# Bounds from the two-particle reduced Hamiltonian: 4 electrons in 4 orbitals of the cation C1C[NH2+]1

The cation C₂H₆N⁺ (SMILES C1C[NH2+]1, with its heavy atoms numbered from the left). Bond lengths in Å: C1–C2 1.47; C2–N, C1–N 1.46. We keep 4 electrons in 4 delocalized RHF/cc-pVDZ orbitals, named by their main parts, and freeze the other 20. Filled in the mean field: 1 = σ(C1–C2–N), 2 = sp(C1) − sp(C2) − p(N). Empty: 3 = σ*(C1–N) − σ*(C2–N), 4 = σ*(C1–N) + σ*(C2–N).

H = Σ h_pq E_pq + ½ Σ (pq|rs) (E_pq E_rs − δ_qr E_ps), where E_pq = a†_p↑ a_q↑ + a†_p↓ a_q↓. It is defined by these rounded integrals, in units of 10 millihartree, with h_pq = h_qp and (pq|rs) = (qp|rs) = (rs|pq). Any others are zero.
h11 = −305, h22 = −250, h33 = −167, h44 = −180, h14 = 33, h23 = 18
(11|11) = 72, (11|22) = 58, (11|33) = 55, (11|44) = 61, (22|22) = 59, (22|33) = 51, (22|44) = 52, (33|33) = 53, (33|44) = 52, (44|44) = 57
(12|12) = 10, (13|13) = 6, (14|14) = 14, (23|23) = 12, (24|24) = 4, (34|34) = 11
(11|14) = −12, (11|23) = −3, (22|14) = −10, (22|23) = −9, (33|14) = −2, (44|14) = −9, (44|23) = −2
(12|13) = 3, (12|24) = 1, (12|34) = 8, (13|24) = 4, (13|34) = 6, (14|23) = 9, (24|34) = 3

Proved bounds are rounded outwards, and the gaps between them come from the printed numbers. Means, estimates and other approximate numbers below are rounded one at a time, so a list of them can miss its exact total in the last digit, and one that shows as zero may just be small. The bounds and gains that are used to compare choices come from unrounded coefficients, so a proof with rounded ones can differ from them. Choices that are combined are tuned again together, so their gains do not simply add.

The aim is to bound the lowest energy E of 4 electrons from below, with a proof that diagonalizes only a two-particle matrix.

## A trial state

H is small enough to diagonalize numerically, so we use the ground state and its energy to choose a short trial state, allowing up to nine configurations and 36 determinants in all. For an upper bound, mix these configurations, where |2200⟩ means a†_1↑ a†_1↓ a†_2↑ a†_2↓ acting on the vacuum, and so on:
φ1 = |2200⟩
φ2 = |↑↑↓↓⟩ − 2|↑↓↑↓⟩ + |↑↓↓↑⟩ + |↓↑↑↓⟩ − 2|↓↑↓↑⟩ + |↓↓↑↑⟩
φ3 = |2020⟩
φ4 = |0202⟩
φ5 = |0220⟩
The determinant |2200⟩ has the energy −2·305 − 2·250 + 72 + 59 + 4·58 − 2·10 = −767. By the Slater–Condon rules, the lower triangle of ⟨φi|H + 767|φj⟩ is
φ1: 0
φ2: 54, 2490
φ3: 12, 6, 156
φ4: 14, 6, 0, 223
φ5: 6, −48, 10, 11, 225
Take ψ = 50 φ1 − φ2 − 4 φ3 − 3 φ4 − φ5. Then ⟨ψ|H + 767|ψ⟩ = −7648 and ⟨ψ|ψ⟩ = 2538, so E ≤ −767 − 7648/2538 ≤ −770.01.

## Putting every pair in the lowest pair state

Each of N particles belongs to N − 1 pairs, so H is the sum over all pairs of M/(N − 1), where M = h(1) + h(2) + (N − 1) v(1, 2) is Coleman's reduced Hamiltonian for two particles, and v is the repulsion. If M's lowest eigenvalue is m, then M − m is a sum of projectors on pair states, each of which contributes the square of an operator that removes a pair. There are N(N − 1)/2 pairs, so E ≥ N m/2.

Write s12 for the singlet pair state of orbitals 1 and 2, t12 for their triplets, and so on. The diagonal of M is 2 h_pp + (N − 1)(pp|pp) for s_pp, and h_pp + h_qq + (N − 1)((pp|qq) ± (pq|pq)) for s_pq and t_pq. All eigenvalues below include the off-diagonal elements too, and were bounded in exact arithmetic.

With N = 4 electrons, the diagonal is
s11 −394, s12 −351, s13 −289, s14 −260, s22 −323, s23 −228, s24 −262, s33 −175, s34 −158, s44 −189
t12 −411, t13 −325, t14 −344, t23 −300, t24 −286, t34 −224
Its lowest singlet and triplet eigenvalues are at least −412.41 and −412.21, so E ≥ −2·412.41 = −824.82.

The same can be done with the 4 holes. The completely filled state has the energy −361. Holes repel each other as electrons do, and their one-particle matrix is minus the Fock matrix of that state, h′_pq = −h_pq − Σ_r (2 (pq|rr) − (pr|rq)):
h′11 = −85, h′22 = −105, h′33 = −173, h′44 = −178, h′14 = 19, h′23 = 7

With N = 4 holes, the diagonal is
s11 46, s12 14, s13 −75, s14 −38, s22 −33, s23 −89, s24 −115, s33 −187, s34 −162, s44 −185
t12 −46, t13 −111, t14 −122, t23 −161, t24 −139, t34 −228
Its lowest singlet and triplet eigenvalues are at least −225.2 and −229.88, so E ≥ −361 − 2·229.88 = −820.76.

Holes do better, so go on with holes. The bound is still about 50.8 below the upper bound.

## Limits on how the pairs can be distributed

From now on let s12 and t12 also stand for the mean numbers of hole pairs in those states, and n1 for the mean number of holes in orbital 1. Counting pairs gives 3 n1 = 2 s11 + Σ_q (s1q + t1q), over q ≠ 1. The bound lets all 6 pairs sit in one state, which fermions can't do. None of these quantities can be negative:
- 3 − Σ s, summed over all singlet states, which is half the excess of the total spin squared over its least value.
- 1 − n_p + s_pp, 2 − n_p − n_q + 2 s_pq and 6 − 3 n_p − 3 n_q + 2 t_pq, from squaring the operators that add a pair of holes (the D condition).
- n_p − 2 s_pp, n_p + s_pq − t_pq and 3 n_p − 3 s_pq − t_pq, from squaring the operators that flip a spin in p, or move a particle from p to q without or with a spin matrix (the G condition).
Subtracting any positive multiples of them from H only lowers it, and changes only the diagonal of M and a constant. Subtracting x s_pq or x t_pq lowers that element by 3x, and subtracting x n_p lowers each element by x for each of its particles in p.

Optimizing all 45 quantities together shows that they could raise the bound to about −799.26 (computed, not proved), and we look for a short proof that comes close to that. We add a few quantities at a time, and stop when the rest would close little of the gap to the upper bound.

## Round 1

The bound so far would be reached by about these numbers of pairs, after sharing out any under 0.1 among the rest:
t34 = 6
They imply n ≈ (0.00, 0.00, 2.00, 2.00), against (0.01, 0.02, 1.98, 1.99) in ψ. By itself a quantity can help only if it is negative for these numbers, and it can be used most heavily if it is nearly zero in ψ. Each table has a selection of the quantities not yet subtracted. Of those that are clearly negative, it has up to seven that are most negative compared with their effect on M, and any with Σ s. Of those that are clearly positive, it has the one that is smallest in ψ. The last column is what each quantity would add alone, with the best multiples (computed, not proved).

| quantity | for these numbers | in ψ | gain |
| --- | --- | --- | --- |
| 3 − Σ s | 3.00 | 0.00 | 0.0 |
| 1 − n3 + s33 | −1.00 | 0.01 | 3.0 |
| 1 − n4 + s44 | −1.00 | 0.00 | 3.2 |
| 2 − n3 − n4 + 2 s34 | −2.00 | 0.01 | 18.1 |
| n3 + s34 − t34 | −4.00 | 0.01 | 6.1 |
| n4 + s34 − t34 | −4.00 | 0.02 | 6.4 |

Optimizing these together, and leaving out those that add little, leads us to subtract
15.1(3 − Σ s) + 7.5(n3 + s34 − t34) + 9.5(n4 + s34 − t34)

This leaves the constant 45.3 to pay, and the diagonal of M becomes
s11 91.3, s12 59.3, s13 −37.2, s14 −2.2, s22 12.3, s23 −51.2, s24 −79.2, s33 −156.7, s34 −184.7, s44 −158.7
t12 −46, t13 −118.5, t14 −131.5, t23 −168.5, t24 −148.5, t34 −194
Its lowest singlet and triplet eigenvalues are at least −196.49 and −196.6, so E ≥ −361 − 2·196.6 − 45.3 = −799.5.

## Where the slack is

As we saw, all the quantities together give about −799.26. They only change the diagonal of M. The full D, Q and G conditions, whose squares also mix different orbitals, would give about −770.32 with the same limit on the spin (both computed, not proved).

The lower bound is at most 29.49 below the upper bound. Evaluating each nonnegative part in ψ shows where that slack lies.

| part | slack |
| --- | --- |
| 15.1(3 − Σ s) | 0.00 |
| 7.5(n3 + s34 − t34) | 0.11 |
| 9.5(n4 + s34 − t34) | 0.19 |
| the pairs above the lowest eigenvalue of M | 29.19 |

## Result

So −799.50 ≤ E ≤ −770.01 is proved for this Hamiltonian. The window is 29.49 wide (about 295 millihartree). Diagonalizing in floating point gives E ≈ −770.20, which isn't part of the proof.

# The same method for 4 electrons in 4 orbitals of BeB⁻ at 1.52 Å

BeB⁻, with its nuclei 1.52 Å apart along z. We keep 4 electrons in 4 localized ROHF/cc-pVDZ orbitals of the triplet, and freeze the other 6. Filled in the mean field: 1 = σ(Be–B). Half filled: 2 = πx(Be–B), 3 = πy(Be–B). Empty: 4 = πx*(Be–B).

H = Σ h_pq E_pq + ½ Σ (pq|rs) (E_pq E_rs − δ_qr E_ps), where E_pq = a†_p↑ a_q↑ + a†_p↓ a_q↓. It is defined by these rounded integrals, in units of 10 millihartree, with h_pq = h_qp and (pq|rs) = (qp|rs) = (rs|pq). Any others are zero.
h11 = −85, h22 = −93, h33 = −93, h44 = −67, h24 = 7
(11|11) = 28, (11|22) = 28, (11|33) = 28, (11|44) = 29, (22|22) = 36, (22|33) = 33, (22|44) = 33, (33|33) = 36, (33|44) = 31, (44|44) = 35
(12|12) = 2, (13|13) = 2, (14|14) = 4, (23|23) = 2, (24|24) = 8, (34|34) = 1
(11|24) = −1, (22|24) = −5, (33|24) = −4, (44|24) = −1
(12|14) = 1

The aim is to bound the lowest energy E of 4 electrons from below, with a proof that diagonalizes only a two-particle matrix.

## A trial state

H is small enough to diagonalize numerically, so we use the ground state and its energy to choose a short trial state, allowing up to nine configurations and 36 determinants in all. For an upper bound, mix these configurations, where |2↑↑0⟩ means a†_1↑ a†_1↓ a†_2↑ a†_3↑ acting on the vacuum, and so on:
φ1 = |2↑↑0⟩
φ2 = |0↑↑2⟩
The determinant |2↑↑0⟩ has the energy −2·85 − 93 − 93 + 28 + 2·28 + 2·28 + 33 − 2 − 2 − 2 = −189. By the Slater–Condon rules, the lower triangle of ⟨φi|H + 189|φj⟩ is
φ1: 0
φ2: 4, 54
Take ψ = 10 φ1 − φ2. Then ⟨ψ|H + 189|ψ⟩ = −26 and ⟨ψ|ψ⟩ = 101, so E ≤ −189 − 26/101 ≤ −189.25.

## Putting every pair in the lowest pair state

All eigenvalues below include the off-diagonal elements too, and were bounded in exact arithmetic.

With N = 4 electrons, the diagonal is
s11 −86, s12 −88, s13 −88, s14 −53, s22 −78, s23 −81, s24 −37, s33 −78, s34 −64, s44 −29
t12 −100, t13 −100, t14 −77, t23 −93, t24 −85, t34 −70
Its lowest singlet and triplet eigenvalues are at least −92.16 and −100.05, so E ≥ −2·100.05 = −200.1.

The same can be done with the 4 holes. The completely filled state has the energy 149. Holes repel each other as electrons do, and their one-particle matrix is minus the Fock matrix of that state, h′_pq = −h_pq − Σ_r (2 (pq|rr) − (pr|rq)):
h′11 = −105, h′22 = −119, h′33 = −122, h′44 = −141, h′24 = 10

With N = 4 holes, the diagonal is
s11 −126, s12 −134, s13 −137, s14 −147, s22 −130, s23 −136, s24 −137, s33 −136, s34 −167, s44 −177
t12 −146, t13 −149, t14 −171, t23 −148, t24 −185, t34 −173
Its lowest singlet and triplet eigenvalues are at least −190.67 and −185, so E ≥ 149 − 2·190.67 = −232.34.

Electrons do better, so go on with electrons. The bound is still about 10.9 below the upper bound.

## Limits on how the pairs can be distributed

From now on let s12 and t12 also stand for the mean numbers of electron pairs in those states, and n1 for the mean number of electrons in orbital 1. Counting pairs gives 3 n1 = 2 s11 + Σ_q (s1q + t1q), over q ≠ 1. None of these quantities can be negative:
- 3 − Σ s, summed over all singlet states, which is half the excess of the total spin squared over its least value.
- 1 − n_p + s_pp, 2 − n_p − n_q + 2 s_pq and 6 − 3 n_p − 3 n_q + 2 t_pq, from squaring the operators that add a pair of electrons (the Q condition).
- n_p − 2 s_pp, n_p + s_pq − t_pq and 3 n_p − 3 s_pq − t_pq, from squaring the operators that flip a spin in p, or move a particle from p to q without or with a spin matrix (the G condition).
Subtracting x s_pq or x t_pq lowers that element by 3x, and subtracting x n_p lowers each element by x for each of its particles in p.

Optimizing all 45 quantities together shows that they could raise the bound to about −191.09 (computed, not proved), and we look for a short proof that comes close to that.

## Round 1

The bound so far would be reached by about these numbers of pairs, after sharing out any under 0.1 among the rest:
t12 = 6
They imply n ≈ (2.00, 2.00, 0.00, 0.00), against (1.98, 1.00, 1.00, 0.02) in ψ. The last column is what each quantity would add alone, with the best multiples (computed, not proved).

| quantity | for these numbers | in ψ | gain |
| --- | --- | --- | --- |
| 1 − n1 + s11 | −1.00 | 0.01 | 4.9 |
| n1 − 2 s11 | 2.00 | 0.00 | 0.0 |
| 1 − n2 + s22 | −1.00 | 0.00 | 0.0 |
| 2 − n1 − n2 + 2 s12 | −2.00 | 0.01 | 0.1 |
| n1 + s12 − t12 | −4.00 | 0.99 | 0.1 |
| n2 + s12 − t12 | −4.00 | 0.01 | 0.1 |

Optimizing these together, and leaving out those that add little, leads us to subtract
5.8(1 − n1 + s11) + 2.2(2 − n1 − n2 + 2 s12)

This leaves the constant 10.2 to pay, and the diagonal of M becomes
s11 −87.4, s12 −91, s13 −80, s14 −45, s22 −73.6, s23 −78.8, s24 −34.8, s33 −78, s34 −64, s44 −29
t12 −89.8, t13 −92, t14 −69, t23 −90.8, t24 −82.8, t34 −70
Its lowest singlet and triplet eigenvalues are at least −92.05 and −92, so E ≥ −2·92.05 − 10.2 = −194.3.

## Round 2

The bound so far would be reached by about these numbers of pairs, after sharing out any under 0.1 among the rest:
s11 = 1.39, s12 = 0.24, s33 = 0.19, t13 = 4.18
They imply n ≈ (2.40, 0.08, 1.52, 0.00).

| quantity | for these numbers | in ψ | gain |
| --- | --- | --- | --- |
| 1 − n2 + s22 | 0.92 | 0.00 | 0.0 |
| 1 − n3 + s33 | −0.33 | 0.00 | 0.5 |
| 6 − 3 n1 − 3 n2 + 2 t12 | −1.44 | 0.03 | 0.1 |
| 2 − n1 − n3 + 2 s13 | −1.92 | 0.01 | 1.9 |
| n1 + s13 − t13 | −1.78 | 0.99 | 1.0 |
| n3 + s13 − t13 | −2.66 | 0.01 | 1.0 |
| 2 − n1 − n4 + 2 s14 | −0.40 | 0.00 | 0.0 |
| 6 − 3 n1 − 3 n4 + 2 t14 | −1.20 | 0.00 | 0.0 |

Optimizing these together with the ones subtracted earlier, and leaving out those that add little, leads us to subtract, in all,
4.4(1 − n1 + s11) + (1 − n2 + s22) + 1.8(2 − n1 − n2 + 2 s12) + 1.6(2 − n1 − n3 + 2 s13) + 0.4(n1 + s13 − t13)

This leaves the constant 12.2 to pay, and the diagonal of M becomes
s11 −84.4, s12 −88.6, s13 −89.8, s14 −45.6, s22 −75.4, s23 −76.6, s24 −34.2, s33 −74.8, s34 −62.4, s44 −29
t12 −89.8, t13 −89.8, t14 −69.6, t23 −88.6, t24 −82.2, t34 −68.4
Its lowest singlet and triplet eigenvalues are at least −89.82 and −89.85, so E ≥ −2·89.85 − 12.2 = −191.9.

## Round 3

The bound so far would be reached by about these numbers of pairs, after sharing out any under 0.1 among the rest:
s12 = 0.43, s22 = 0.78, t12 = 1.52, t13 = 1.21, t23 = 1.95, t34 = 0.11
They imply n ≈ (1.05, 1.82, 1.09, 0.04).

| quantity | for these numbers | in ψ | gain |
| --- | --- | --- | --- |
| n1 − 2 s11 | 1.05 | 0.00 | 0.0 |
| 1 − n3 + s33 | −0.09 | 0.00 | 0.0 |
| n3 + s13 − t13 | −0.12 | 0.01 | 0.0 |
| 2 − n2 − n3 + 2 s23 | −0.91 | 0.00 | 0.7 |
| n2 + s23 − t23 | −0.13 | 0.00 | 0.0 |
| n3 + s23 − t23 | −0.86 | 0.00 | 0.4 |
| n4 + s34 − t34 | −0.07 | 0.01 | 0.0 |

Optimizing these together with the ones subtracted earlier, and leaving out those that add little, leads us to subtract, in all,
5.1(1 − n1 + s11) + 0.2(1 − n2 + s22) + 1.8(2 − n1 − n2 + 2 s12) + 2(2 − n1 − n3 + 2 s13) + 1.1(2 − n2 − n3 + 2 s23)

This leaves the constant 15.1 to pay, and the diagonal of M becomes
s11 −83.5, s12 −86.8, s13 −88, s14 −44.1, s22 −72.4, s23 −81.4, s24 −33.9, s33 −71.8, s34 −60.9, s44 −29
t12 −88, t13 −88, t14 −68.1, t23 −86.8, t24 −81.9, t34 −66.9
Its lowest singlet and triplet eigenvalues are at least −88.04 and −88.06, so E ≥ −2·88.06 − 15.1 = −191.22.

## Where the slack is

As we saw, all the quantities together give about −191.09. They only change the diagonal of M. The full D, Q and G conditions, whose squares also mix different orbitals, would give about −189.42 with the same limit on the spin (both computed, not proved).

The lower bound is at most 1.97 below the upper bound.

| part | slack |
| --- | --- |
| 5.1(1 − n1 + s11) | 0.05 |
| 0.2(1 − n2 + s22) | 0.00 |
| 1.8(2 − n1 − n2 + 2 s12) | 0.02 |
| 2(2 − n1 − n3 + 2 s13) | 0.02 |
| 1.1(2 − n2 − n3 + 2 s23) | 0.00 |
| the pairs above the lowest eigenvalue of M | 1.87 |
| rounding of the total and of the rows above | 0.01 |

## Result

So −191.22 ≤ E ≤ −189.25 is proved for this Hamiltonian. The window is 1.97 wide (about 20 millihartree). Diagonalizing in floating point gives E ≈ −189.34, which isn't part of the proof.

# The same method for 4 electrons in 4 orbitals of BeB⁻ at 2.05 Å

BeB⁻, with its nuclei 2.05 Å apart along z. We keep 4 electrons in 4 localized ROHF/cc-pVDZ orbitals of the triplet, and freeze the other 6. Filled in the mean field: 1 = σ(Be–B). Half filled: 2 = πx(Be–B), 3 = πy(Be–B). Empty: 4 = πx*(Be–B).

H = Σ h_pq E_pq + ½ Σ (pq|rs) (E_pq E_rs − δ_qr E_ps), where E_pq = a†_p↑ a_q↑ + a†_p↓ a_q↓. It is defined by these rounded integrals, in units of 10 millihartree, with h_pq = h_qp and (pq|rs) = (qp|rs) = (rs|pq). Any others are zero.
h11 = −82, h22 = −82, h33 = −82, h44 = −66, h24 = 3
(11|11) = 28, (11|22) = 24, (11|33) = 24, (11|44) = 29, (22|22) = 34, (22|33) = 31, (22|44) = 28, (33|33) = 34, (33|44) = 26, (44|44) = 33
(12|12) = 2, (13|13) = 2, (14|14) = 5, (23|23) = 2, (24|24) = 6, (34|34) = 1
(11|24) = 1, (22|24) = −6, (33|24) = −5, (44|24) = 2
(12|14) = 1

The aim is to bound the lowest energy E of 4 electrons from below, with a proof that diagonalizes only a two-particle matrix.

## A trial state

H is small enough to diagonalize numerically, so we use the ground state and its energy to choose a short trial state, allowing up to nine configurations and 36 determinants in all. For an upper bound, mix these configurations, where |2↑↑0⟩ means a†_1↑ a†_1↓ a†_2↑ a†_3↑ acting on the vacuum, and so on:
φ1 = |2↑↑0⟩
φ2 = |0↑↑2⟩
The determinant |2↑↑0⟩ has the energy −2·82 − 82 − 82 + 28 + 2·24 + 2·24 + 31 − 2 − 2 − 2 = −179. By the Slater–Condon rules, the lower triangle of ⟨φi|H + 179|φj⟩ is
φ1: 0
φ2: 5, 46
Take ψ = 10 φ1 − φ2. Then ⟨ψ|H + 179|ψ⟩ = −54 and ⟨ψ|ψ⟩ = 101, so E ≤ −179 − 54/101 ≤ −179.53.

## Putting every pair in the lowest pair state

All eigenvalues below include the off-diagonal elements too, and were bounded in exact arithmetic.

With N = 4 electrons, the diagonal is
s11 −80, s12 −86, s13 −86, s14 −46, s22 −62, s23 −65, s24 −46, s33 −62, s34 −67, s44 −33
t12 −98, t13 −98, t14 −76, t23 −77, t24 −82, t34 −73
Its lowest singlet and triplet eigenvalues are at least −87.94 and −98.41, so E ≥ −2·98.41 = −196.82.

The same can be done with the 4 holes. The completely filled state has the energy 117. Holes repel each other as electrons do, and their one-particle matrix is minus the Fock matrix of that state, h′_pq = −h_pq − Σ_r (2 (pq|rr) − (pr|rq)):
h′11 = −91, h′22 = −108, h′33 = −109, h′44 = −121, h′24 = 10

With N = 4 holes, the diagonal is
s11 −98, s12 −121, s13 −122, s14 −110, s22 −114, s23 −118, s24 −127, s33 −116, s34 −149, s44 −143
t12 −133, t13 −134, t14 −140, t23 −130, t24 −163, t34 −155
Its lowest singlet and triplet eigenvalues are at least −168.18 and −163, so E ≥ 117 − 2·168.18 = −219.36.

Electrons do better, so go on with electrons. The bound is still about 17.3 below the upper bound.

## Limits on how the pairs can be distributed

From now on let s12 and t12 also stand for the mean numbers of electron pairs in those states, and n1 for the mean number of electrons in orbital 1. Counting pairs gives 3 n1 = 2 s11 + Σ_q (s1q + t1q), over q ≠ 1. None of these quantities can be negative:
- 3 − Σ s, summed over all singlet states, which is half the excess of the total spin squared over its least value.
- 1 − n_p + s_pp, 2 − n_p − n_q + 2 s_pq and 6 − 3 n_p − 3 n_q + 2 t_pq, from squaring the operators that add a pair of electrons (the Q condition).
- n_p − 2 s_pp, n_p + s_pq − t_pq and 3 n_p − 3 s_pq − t_pq, from squaring the operators that flip a spin in p, or move a particle from p to q without or with a spin matrix (the G condition).
Subtracting x s_pq or x t_pq lowers that element by 3x, and subtracting x n_p lowers each element by x for each of its particles in p.

Optimizing all 45 quantities together shows that they could raise the bound to about −184.67 (computed, not proved), and we look for a short proof that comes close to that.

## Round 1

The bound so far would be reached by about these numbers of pairs, after sharing out any under 0.1 among the rest:
t12 = 5.89, t14 = 0.11
They imply n ≈ (2.00, 1.96, 0.00, 0.04), against (1.98, 1.00, 1.00, 0.02) in ψ. The last column is what each quantity would add alone, with the best multiples (computed, not proved).

| quantity | for these numbers | in ψ | gain |
| --- | --- | --- | --- |
| 1 − n1 + s11 | −1.00 | 0.01 | 6.7 |
| n1 − 2 s11 | 2.00 | 0.00 | 0.0 |
| 1 − n2 + s22 | −0.96 | 0.00 | 0.4 |
| 2 − n1 − n2 + 2 s12 | −1.96 | 0.01 | 0.8 |
| n1 + s12 − t12 | −3.89 | 0.99 | 0.5 |
| n2 + s12 − t12 | −3.93 | 0.01 | 0.8 |
| n4 + s14 − t14 | −0.07 | 0.02 | 0.4 |

Optimizing these together, and leaving out those that add little, leads us to subtract
11.6(1 − n1 + s11) + 1.7(n1 − 2 s11) + 2.1(2 − n1 − n2 + 2 s12)

This leaves the constant 15.8 to pay, and the diagonal of M becomes
s11 −80.6, s12 −84.5, s13 −74, s14 −34, s22 −57.8, s23 −62.9, s24 −43.9, s33 −62, s34 −67, s44 −33
t12 −83.9, t13 −86, t14 −64, t23 −74.9, t24 −79.9, t34 −73
Its lowest singlet and triplet eigenvalues are at least −86.06 and −86, so E ≥ −2·86.06 − 15.8 = −187.92.

## Round 2

The bound so far would be reached by about these numbers of pairs, after sharing out any under 0.1 among the rest:
s11 = 1.02, s12 = 0.1, t13 = 3.97, t23 = 0.49, t34 = 0.42
They imply n ≈ (2.04, 0.20, 1.63, 0.14).

| quantity | for these numbers | in ψ | gain |
| --- | --- | --- | --- |
| 1 − n2 + s22 | 0.80 | 0.00 | 0.0 |
| 1 − n3 + s33 | −0.63 | 0.00 | 0.8 |
| 6 − 3 n1 − 3 n2 + 2 t12 | −0.70 | 0.03 | 0.4 |
| 2 − n1 − n3 + 2 s13 | −1.66 | 0.01 | 2.5 |
| n1 + s13 − t13 | −1.93 | 0.99 | 0.9 |
| n3 + s13 − t13 | −2.34 | 0.01 | 1.6 |
| 6 − 3 n1 − 3 n4 + 2 t14 | −0.53 | 0.00 | 0.4 |
| n2 + s23 − t23 | −0.29 | 0.00 | 0.2 |

Optimizing these together with the ones subtracted earlier, and leaving out those that add little, leads us to subtract, in all,
7.7(1 − n1 + s11) + 0.5(1 − n2 + s22) + 1.8(2 − n1 − n2 + 2 s12) + 1.9(2 − n1 − n3 + 2 s13) + 0.4(6 − 3 n1 − 3 n4 + 2 t14)

This leaves the constant 18 to pay, and the diagonal of M becomes
s11 −77.9, s12 −81.9, s13 −82.9, s14 −32.2, s22 −58.9, s23 −60.8, s24 −42.5, s33 −58.2, s34 −63.9, s44 −30.6
t12 −83.1, t13 −83.5, t14 −64.6, t23 −72.8, t24 −78.5, t34 −69.9
Its lowest singlet and triplet eigenvalues are at least −83.54 and −83.58, so E ≥ −2·83.58 − 18 = −185.16.

## Where the slack is

As we saw, all the quantities together give about −184.67. They only change the diagonal of M. The full D, Q and G conditions, whose squares also mix different orbitals, would give about −179.77 with the same limit on the spin (both computed, not proved).

The lower bound is at most 5.63 below the upper bound.

| part | slack |
| --- | --- |
| 7.7(1 − n1 + s11) | 0.08 |
| 0.5(1 − n2 + s22) | 0.00 |
| 1.8(2 − n1 − n2 + 2 s12) | 0.02 |
| 1.9(2 − n1 − n3 + 2 s13) | 0.02 |
| 0.4(6 − 3 n1 − 3 n4 + 2 t14) | 0.00 |
| the pairs above the lowest eigenvalue of M | 5.51 |

## Result

So −185.16 ≤ E ≤ −179.53 is proved for this Hamiltonian. The window is 5.63 wide (about 56 millihartree). Diagonalizing in floating point gives E ≈ −179.64, which isn't part of the proof.